Temple and Schur bounds for V₄ as a centred triangle

All 4 sites are V⁴⁺ (s = 1/2). H = Σ J Sᵢ·Sⱼ over 6 bonds (model values, cm⁻¹):
J = 140 on 1–4
J = 120 on 1–3
J = 100 on 1–2
J = 80 on 2–4
J = 60 on 2–3, 3–4
Bound E(S), the lowest energy of total spin S, and find the ground state's spin.

Bounds are rounded outwards (lower ones down, upper ones up), and the squared elements w and the terms of Schur's sum are rounded up. Errors and differences come from the printed numbers.

With S(…) summing spins, H is H₀ = 80 S₂·S₄ + 60 S(2,4)·S₃ + 120 S₁·S(2,3,4) plus V = −20 S₁·S₂ + 20 S₁·S₄. If S(2,4) and S(2,3,4) have spins a and b, H₀ has Kambe's levels ε = 10 a(a+1) − 30 b(b+1) + 60 S(S+1) − 127.5. Piece by piece,
  −20 S₁·S₂ ≥ −20×(1/2)×(1/2) = −5
  20 S₁·S₄ ≥ −20×(1/2)×(1/2 + 1) = −15
So V ≥ −5 − 15 = −20.

By Weyl, a sector's nth level is at least its nth ε − 20; ρ is this bound for n = 2. Its first Kambe state has ⟨H⟩ = η ≥ E, where each bond of V adds J × projection factors × the dot product of the groups it joins. V's squared elements w to other states follow from 6j symbols, and only nonzero ones are listed. Temple gives E ≥ η − Σw/(ρ − η) if η < ρ. The Schur complement gives E ≥ L if L < ρ and Σ w/(ε − 20 − L) ≤ η − L.

S = 1, 3 multiplets: (a, b) = (1, 3/2) at ε = −100, (0, 1/2) at −30, (1, 1/2) at −10.
  η = −100 − 20×(1/3)×(−5/4) + 20×(1/3)×(−5/4) = −100, and ρ = −50.
  To (0, 1/2) at −30: w = (−20 − 20)²×1/6 < 266.7
  Temple: E ≥ −100 − 266.7/50 ≥ −105.34.
  Schur: L = −104.87 works, as 266.7/54.87 ≤ 4.861 ≤ 4.87.

S = 0, 2 multiplets: (a, b) = (0, 1/2) at ε = −150, (1, 1/2) at −130.
  η = −150 + 0 + 0 = −150, and ρ = −150.
  To (1, 1/2) at −130: w = (−20 − 20)²×3/16 = 300
  Temple fails, as η ≥ ρ.
  Schur: L = −167.33 works, as 300/17.33 ≤ 17.312 ≤ 17.33.

Diagonalization certifies −103.6389 ≤ E(1) ≤ −103.6388. Errors from that upper end, relative to η − E ≈ −100 + 103.6388 = 3.6388, with Schur and Ritz keeping the lowest Kambe states exactly:
  Weyl: ≥ −120 (450%)
  Temple: ≥ −105.34 (47%)
  1 state: ≥ −104.87 (34%), ≤ −100 (100%)
  2 states: ≥ −103.6435 (0.13%), ≤ −103.622 (0.46%)

For other spins Weyl gives E(2) ≥ 120 from (1, 3/2). So S = 0 is lowest, by between −103.6389 + 150 = 46.3611 and −103.6388 + 167.33 = 63.6912 cm⁻¹.